Critical couplings of the well e^(−r) (1 − e^(−r))³, from Birman–Schwinger traces

In the continuum in three dimensions, H = −∇² − g v(r) (ħ = 1, mass ½), with v(r) = e^(−r) (1 − e^(−r))³. Bound states with ℓ = 0 appear at couplings g₁ < g₂ < …. Bound the first two from the sums Tₙ = Σⱼ gⱼ⁻ⁿ, then repeat for v multiplied by e^(−r) and for v multiplied by r.

Bounds are rounded outwards (lower ones down, upper ones up). Percentages come from the printed numbers.

At zero energy the reduced radial function obeys f″ = −g v f. Starting from f(∞) = 1, it is regular when the Jost function D(g) = f(0) vanishes. In f = Σ(−g)ⁿfₙ, with f₀ = 1, each fₙ₊₁ is v fₙ integrated twice from infinity. With D = Σ(−g)ⁿdₙ:

v f₀ = e^(−r) − 3e^(−2r) + 3e^(−3r) − e^(−4r)
f₁ = e^(−r) − 3e^(−2r)/4 + e^(−3r)/3 − e^(−4r)/16
d₁ = 1 − 3/4 + 1/3 − 1/16 = 25/48 ≈ 0.5208333
v f₁ = e^(−2r) − 15e^(−3r)/4 + 67e^(−4r)/12 − 69e^(−5r)/16 + 31e^(−6r)/16 − 25e^(−7r)/48 + e^(−8r)/16
f₂ = e^(−2r)/4 − 5e^(−3r)/12 + 67e^(−4r)/192 − 69e^(−5r)/400 + 31e^(−6r)/576 − 25e^(−7r)/2352 + e^(−8r)/1024
d₂ = 1/4 − 5/12 + 67/192 − 69/400 + 31/576 − 25/2352 + 1/1024 = 609169/11289600 ≈ 0.05395842
d₃ ≈ 0.002329329, d₄ ≈ 0.00005487337, d₅ ≈ 8.129087×10⁻⁷

Decimals are shown rounded, and later steps use unrounded values. D is the determinant Π(1 − g/gⱼ) of a positive kernel, so T₁ = d₁, T₂ = d₁T₁ − 2d₂, and so on by Newton's identities:

T₂ = 625/2304 − 609169/5644800 = 922081/5644800 ≈ 0.1633505
T₃ = 922081/10838016 − 609169/21676032 + 1374607033/196709990400 ≈ 0.06396304
T₄ ≈ 0.03331408 − 0.008814136 + 0.001213192 − 0.0002194935 ≈ 0.02549364
T₅ ≈ 0.01018258

Positivity means Tₙ^(−1/n) < g₁ < Tₙ₋₁/Tₙ. By Bonferroni's inequalities, the first zero of D cut off at order n is a lower bound for odd n and an upper one for even n. A validated node count gives 2.50283910 < g₁ < 2.50283911, and brackets give each printed bound's relative error, from the middle of that interval.

n | Tₙ^(−1/n) | Tₙ₋₁/Tₙ | zero at order n
1 | 1.92 (23%) | none | 1.92 (23%)
2 | 2.474 (1.2%) | 3.19 (27%) | 2.65 (5.9%)
3 | 2.5004 (0.097%) | 2.554 (2.0%) | 2.4957 (0.29%)
4 | 2.50260 (0.0096%) | 2.5090 (0.25%) | 2.50311 (0.011%)
5 | 2.502813 (0.0010%) | 2.50366 (0.033%) | 2.5028322 (0.00028%)

Four traces also define a 2×2 Ritz problem, (T₁ − gT₂)(T₃ − gT₄) = (T₂ − gT₃)², or g² − 38.69204g + 90.67005 = 0. Its roots G₁ ≈ 2.50564 and G₂ ≈ 36.186 give g₁ ≤ 2.5057, 2.2 times closer than T₃/T₄, and g₂ ≤ 36.2. Taking G₂⁻⁴ ≈ 5.83×10⁻⁷ out of T₄ raises that trace's bound from 2.502603 to g₁ ≥ 2.502617, which removes 5.9% of its error. Taking G₁⁻² ≈ 0.15928 out of T₂ gives g₂ ≥ 15.6, which is 14% below the node count's g₂ ≈ 18.061.

For v multiplied by e^(−r):
v f₀ = e^(−2r) − 3e^(−3r) + 3e^(−4r) − e^(−5r)
f₁ = e^(−2r)/4 − e^(−3r)/3 + 3e^(−4r)/16 − e^(−5r)/25
d₁ = 1/4 − 1/3 + 3/16 − 1/25 = 77/1200 ≈ 0.06416667
v f₁ = e^(−4r)/4 − 13e^(−5r)/12 + 31e^(−6r)/16 − 741e^(−7r)/400 + 1219e^(−8r)/1200 − 123e^(−9r)/400 + e^(−10r)/25
f₂ = e^(−4r)/64 − 13e^(−5r)/300 + 31e^(−6r)/576 − 741e^(−7r)/19600 + 1219e^(−8r)/76800 − 41e^(−9r)/10800 + e^(−10r)/2500
d₂ = 1/64 − 13/300 + 31/576 − 741/19600 + 1219/76800 − 41/10800 + 1/2500 = 661363/846720000 ≈ 0.0007810882
d₃ ≈ 3.924635×10⁻⁶, d₄ ≈ 1.072164×10⁻⁸
T₂ = 5929/1440000 − 661363/423360000 = 1081763/423360000 ≈ 0.002555185
T₃ ≈ 0.0001639577 − 0.00005011983 + 0.00001177390 ≈ 0.0001256118
T₄ ≈ 8.0600882×10⁻⁶ − 1.9958246×10⁻⁶ + 2.518307×10⁻⁷ − 4.28866×10⁻⁸ ≈ 6.273208×10⁻⁶
Then g² − 325.1218g + 6102.769 = 0, so 19.9815 ≤ g₁ ≤ 20.002 and, from T₂, 134 ≤ g₂ ≤ 306.

For v multiplied by r:
v f₀ = r e^(−r) − 3r e^(−2r) + 3r e^(−3r) − r e^(−4r)
f₁ = (2 + r)e^(−r) − (3/4 + 3r/4)e^(−2r) + (2/9 + r/3)e^(−3r) − (1/32 + r/16)e^(−4r)
d₁ = 2 − 3/4 + 2/9 − 1/32 = 415/288 ≈ 1.440972
d₂ ≈ 0.3922968, d₃ ≈ 0.04394866, d₄ ≈ 0.002671750
T₂ = 172225/82944 − 1562506731943/1991485440000 ≈ 1.291807
T₃ ≈ 1.861459 − 0.5652888 + 0.1318460 ≈ 1.428016
T₄ ≈ 2.057731 − 0.5067719 + 0.06332879 − 0.01068700 ≈ 1.603601
Then g² − 14.42146g + 12.03683 = 0, so 0.888644 ≤ g₁ ≤ 0.88952 and, from T₂, 5.98 ≤ g₂ ≤ 13.54.

In these two cases node counts give g₁ ≈ 19.9829 and 0.888704, and g₂ ≈ 153.95 and 6.8500, so g₂/g₁ goes from 7.22 to 7.70 and 7.71. Bargmann's 1/T₁ now falls short of g₁ by 22% and 22%, and T₂^(−1/2) by 1.0% and 1.0%.